A lower bound from overlapping impurity models for an 11-site piece of the triangular lattice in the Hubbard model

The sites, with one orbital each, lie on a triangular grid:

 1   2   3   4
   5   6   7
 8   9  10  11

The 20 nearest-neighbour bonds are 1–2–3–4, 5–6–7, 8–9–10–11, 1–5, 2–5, 2–6, 3–6, 3–7, 4–7, 5–8, 5–9, 6–9, 6–10, 7–10 and 7–11. The Hamiltonian is H = −t Σ hᵢⱼ + Σ εᵢnᵢ + U Σ nᵢ↑nᵢ↓, where hᵢⱼ = Σσ (c†ᵢσ cⱼσ + h.c.) hops along a bond. Here t = −1 and U = 2, so energies are in units of |t|. The site energy εᵢ is 2 on sites 5 and 7, and 0 elsewhere.

We bound E₀, the lowest energy of this finite lattice model with 12 electrons, by writing H as small impurity models plus free electrons.

Bounds are rounded outwards (lower ones down, upper ones up). Gaps and their percentages come from the printed numbers.

The one-electron levels are −1.928, −1.719, −1.618, −0.684, −0.618, −0.397, 0.547, 0.618, 1.618, 3.403 and 4.778, so 12 free electrons close a shell below a gap of 0.944. The best determinant found gives −7.183 and a Lanczos vector of spin 0 over 213,444 determinants gives E₀ ≤ −7.763. The difference, 0.580, serves as the correlation energy.

Let P be the spin-summed density matrix of free electrons at a temperature τ. For τ = 0.5, the best of seven tried for single sites, the chemical potential is 0.15 and the occupations, each rounded from its full value, are 1.97, 1.95, 1.94, 1.68, 1.65, 1.50, 0.63, 0.57, 0.10 and under 0.01 (×2). In P, site i is tied to just one other orbital, its bath fᵢ ∝ Σ Pᵢⱼcⱼ over j ≠ i. Since 2n↑n↓ = (n − 1)² + (n − 1), we take from H, for each site, the two-orbital piece (nᵢ − 1)² − vΣσ(c†ᵢσfᵢσ + h.c.) + a(nᵢ − 1) + b(Σσ f†ᵢσfᵢσ − 1), with fᵢ normalized. What remains has no interaction, and the lowest energies of all the parts add up to a lower bound, although the fᵢ overlap. A piece's lowest energy is taken over all electron numbers. Below, fᵢ is row i of 100P, rounded and without its smallest entries, for the first of the equivalent sites; v, a and b are tuned; and the slack is the piece's mean in the symmetry-averaged trial state less its bound.

sites | fᵢ ∝ | v | a | b | energy ≥ | slack
1, 4, 8, 11 | −46c₂ − 41c₅ + 20c₉ + 12c₈ − 10c₁₁ + 7c₆ + 7c₁₀ + 4c₄ + 3c₃ | 0.33 | −0.15 | 0.29 | −0.3621 | 0.077
2, 3, 9, 10 | −46c₁ − 44c₃ − 37c₆ − 28c₅ + 20c₈ + 13c₉ + 11c₇ + 7c₁₀ + 7c₁₁ + 3c₄ | 0.49 | −0.53 | −0.08 | −0.6354 | 0.080
5, 7 | −41c₁ − 41c₈ − 28c₂ − 28c₉ − 18c₆ + 11c₃ + 11c₁₀ + 3c₇ | 0.51 | 0.8 | 0.34 | −0.6729 | 0.067
6 | −37c₂ − 37c₃ − 37c₉ − 37c₁₀ − 18c₅ − 18c₇ + 7c₁ + 7c₄ + 7c₈ + 7c₁₁ | 0.39 | −0.26 | 0.16 | −0.4559 | 0.098

The 11 pieces add up to at least −5.7917. H's one-body matrix less theirs has eigenvalues e = −1.074, −0.469, −0.396, −0.286, 0.027, 0.030, 0.035, 0.040, 0.711, 1.720 and 3.360, and the remainder is Σ e(n − 1) over those orbitals, plus Σεᵢ + (U/2)(12 − 11) = 5. With 12 electrons Σ e(n − 1) is at least −8.034, so E₀ ≥ 5 − 8.034 − 5.7917 = −8.8257. The 11 pieces' slacks add up to 0.860, which is 81% of the 1.0627 between this and the upper bound. The pieces take so much hopping that the gap at the Fermi level shrinks from 0.944 to almost nothing in the remainder.

With P unrounded, τ sets how far the baths reach. A piece can also be a bond with its baths (orthogonalized to it and each other), any one-body terms and tuned shares of U. Each bound is found and verified in about 0.08 s for sites and 0.8 s for bonds, and gaps are shares of the correlation energy.

τ | neighbours' share of Σ Pᵢⱼ², i ≠ j | E₀ ≥ from 11 sites | gap | E₀ ≥ from 20 bonds | gap
0.1 | 76% | −9.211 | 250% | −8.218 | 78%
0.2 | 79% | −9.042 | 221% | −8.246 | 83%
0.3 | 83% | −8.889 | 194% | −8.266 | 87%
0.5 | 89% | −8.799 | 179% | −8.310 | 94%
0.7 | 93% | −8.801 | 179% | −8.286 | 90%
1 | 96% | −8.875 | 192% | −8.302 | 93%
2 | 99.5% | −9.014 | 216% | −8.388 | 108%

At τ = 0.1, the 43 connected triples with their baths (up to six orbitals, 89 s) give E₀ ≥ −7.905, a gap of 24%. Without baths, the bounds and gaps are −11.486 (642%) for sites, −10.828 (528%) for bonds, −9.517 (302%) for triples and −8.994 (212%) for connected sets of four. At best, −7.905 ≤ E₀ ≤ −7.763. At other U, the best of those temperatures give:

U | best determinant | E₀ ≤ | τ | E₀ ≥ from sites | gap | τ | E₀ ≥ from bonds | gap
0.5 | −12.2263 | −12.2628 | 0.2 | −12.3620 | 272% | 0.1 | −12.2951 | 88%
1 | −10.537 | −10.683 | 0.3 | −11.039 | 244% | 0.1 | −10.806 | 84%
4 | −1.222 | −2.793 | 1 | −4.912 | 135% | 1 | −3.933 | 73%
8 | 6.435 | 4.453 | 2 | 0.971 | 176% | 2 | 2.600 | 93%